Casimir bounds for spins 1 on a six-armed star

All 7 sites have spin s = 1. H = Σ J Sᵢ·Sⱼ over 6 bonds:
J = 1 on 1–2, 1–3, 1–4, 1–5, 1–6, 1–7
Bound E₀, the lowest of its 2187 energies, by splitting H into solvable pieces.

Bounds are rounded outwards (lower ones down, upper ones up). Gaps come from the printed bounds.

If H is a sum of pieces, E₀ is at least the sum of their lowest eigenvalues. S(A) sums the spins on the sites A, so S(A)² = Σ s(s+1) + 2Σ Sᵢ·Sⱼ. Two such spins of sizes a and b, coupled to c (written a ⊗ b → c), have S(A)·S(B) = [c(c+1) − a(a+1) − b(b+1)]/2.

Minimizing each bond, E₀ ≥ −6×1×(1 + 1) = −12. That would need S₁·S(2…7) = −6×2 = −12, below its minimum −7.

A star is a site with some of its neighbours. A linear program shares the couplings among stars:
  S₁·S(2…7) ≥ −1×(6 + 1) = −7
So E₀ ≥ −7.

Any state's mean energy bounds E₀ from above. A collinear state with 2…7 down satisfies every bond and gives −6×1 = −6. In a coupled state Sᵢ acts as gᵢS(A) (projection theorem), with g = 1 at first. Joining A to B adds the energy K times the product S(A)·S(B), where K = Σ J gᵢgⱼ over the bonds between them:
  Align S(2…7) to 6: g = 1/6.
  S₁ with S(2…7), 1 ⊗ 6 → 5: product (30 − 2 − 42)/2 = −7, K = 6×1×(1/6) = 1, energy −7.
So E₀ ≤ −7, with S = 5.

method | certified E₀ | relative gap to −7.0000
6 bonds | ≥ −12.0000 | 71%
+ 57 stars | ≥ −7.0000 | 0
SDP, ⟨O†O⟩ ≥ 0 for O linear in the spins (2 moments, <0.1 s) | ≥ −12.0001 | 71%
SDP, O quadratic (9 moments, <0.1 s) | ≥ −7.00001 | <0.001%
collinear | ≤ −6.0000 | 14%
coupled | ≤ −7.0000 | 0

The bounds meet: E₀ = −7 exactly, and the coupled state minimizes every piece of the last split at once.